The transverse-field Ising model on an 11-site fragment of the honeycomb lattice, at Γ = 0.5

With Pauli matrices on 11 sites, H = C − Γ Σ Xᵢ and C = Σ J ZᵢZⱼ over 11 bonds:
J = 2 on 3–4
J = 1 on 1–3, 2–3, 4–5, 4–6, 7–9, 8–9, 9–10, 10–11
J = −1 on 5–7, 6–8
Bound the lowest energy E₀.

Bounds are rounded outwards (lower ones down, upper ones up), and the values g(b) are rounded down before they are summed. Errors come from the printed bounds.

C is least, −12, in 2 configurations, such as {3,5,6,7,8,10} down. So −12 − 11×0.5 = −17.5 ≤ E₀ ≤ −12. Give each site half of its bonds' energy, of size at most ½Σ|J|. Xᵢ anticommutes with that, so E₀ ≥ −3×√(0.5² + 0.5²) − 5×√(0.5² + 1²) − √(0.5² + 1.5²) − 2×√(0.5² + 2²) ≥ −13.416.

No off-diagonal element is positive, so E₀ ≥ min Hψ/ψ over configurations, for any ψ > 0 (Barta). Take ψ = r^(C/2) with r = 0.56. If flipping site i raises C by 2bᵢ, then Hψ/ψ = Σ g(bᵢ) with g(b) = −b/2 − 0.5×0.56ᵇ, which is at least −2.05 at b = 4, −1.588 at 3, −1.157 at 2, −0.78 at 1, −0.5 at 0, −0.393 at −1, −0.595 at −2, −1.348 at −3, −3.085 at −4. The worst configuration at each value of C:
C | configurations | down spins of the worst | Hψ/ψ
−12 | 2 | {3,5,6,7,8,10} | 2g(4) + g(3) + 5g(2) + 3g(1) ≥ −13.813
−10 | 8 | {1,2,4,9} | 2g(4) + g(3) + 4g(2) + 2g(1) + g(0) + g(−1) ≥ −12.769
−8 | 44 | {3,5,6,7,8} | 2g(4) + 4g(2) + 3g(1) + g(−1) + g(−2) ≥ −12.056
−6 | 136 | {3,5…10} | 2g(4) + 2g(2) + 3g(1) + 3g(0) + g(−3) ≥ −11.602
−4 | 254 | {5,6,7,8,10} | g(3) + 5g(2) + g(1) + g(0) + 2g(−1) + g(−4) ≥ −12.524
−2 | 368 | {1,3…8,10} | g(3) + 3g(2) + 2g(1) + 2g(0) + g(−1) + g(−2) + g(−4) ≥ −11.692
0 | 424 | {1…8,10} | g(3) + 3g(2) + g(1) + 2g(0) + 2g(−1) + 2g(−4) ≥ −13.795
2 | 368 | {9} | g(3) + 2g(2) + 3g(0) + 3g(−1) + 2g(−4) ≥ −12.751
4 | 254 | {7,8,10} | g(3) + g(2) + g(1) + 2g(0) + 2g(−1) + 2g(−2) + 2g(−4) ≥ −12.671
6 | 136 | {1…6,9} | g(3) + 3g(0) + 3g(−1) + 2g(−2) + 2g(−4) ≥ −11.627
8 | 44 | {1…6,10} | g(2) + g(1) + 3g(−1) + 4g(−2) + 2g(−4) ≥ −11.666
10 | 8 | {7,8,9,10} | g(1) + g(0) + 2g(−1) + 4g(−2) + g(−3) + 2g(−4) ≥ −11.964
12 | 2 | {1…6} | 3g(−1) + 5g(−2) + g(−3) + 2g(−4) ≥ −11.672
So Barta's bound is E₀ ≥ −13.813.

The eigenvector certifies −12.78528 ≤ E₀ ≤ −12.78527. It has mean X ≈ 0.28, and weight ≈ 0.76 on the 2 minima of C. Optimized Barta and Rayleigh bounds, with sizes counted after symmetry, and errors from that upper end relative to the 0.78527 that it gains below −12:
  log ψ ∝ C (1 parameter): −13.809 (130%) and −12.469 (40%)
  a weight per bond (7 parameters, 0.1 s): −13.362 (73%) and −12.507 (35%)
  + ZᵢZⱼ at distance 2 (16 parameters, 0.3 s): −12.903 (15%) and −12.710 (9.6%)
  + all ZᵢZⱼ (32 parameters, 0.3 s): −12.834 (6.2%) and −12.762 (3.0%)
  + any function of each bᵢ (35 parameters, 0.4 s): −12.815 (3.8%) and −12.770 (1.9%)
Minimizing ⟨H⟩ subject only to ⟨O†O⟩ ≥ 0 needs no enumeration. It gives −12.915 (17%; 104 moments) with O spanned by 1 and single Paulis, −12.915 (17%; 172 moments) with bond ZZ too and −12.7888 (0.45%; 792 moments, 0.7 s) with all bond strings.

The two simple lower bounds at other fields, each retuned:
Γ | anticommutation ≥ | r | Barta ≥ | E₀ ≤
0.25 | −12.39 | 0.464 | −12.67 | −12.19
1 | −16.71 | 0.674 | −17.02 | −15.10
3 | −35.51 | 0.8514 | −35.55 | −34.18
10 | −110.80 | 0.9514 | −110.80 | −110.35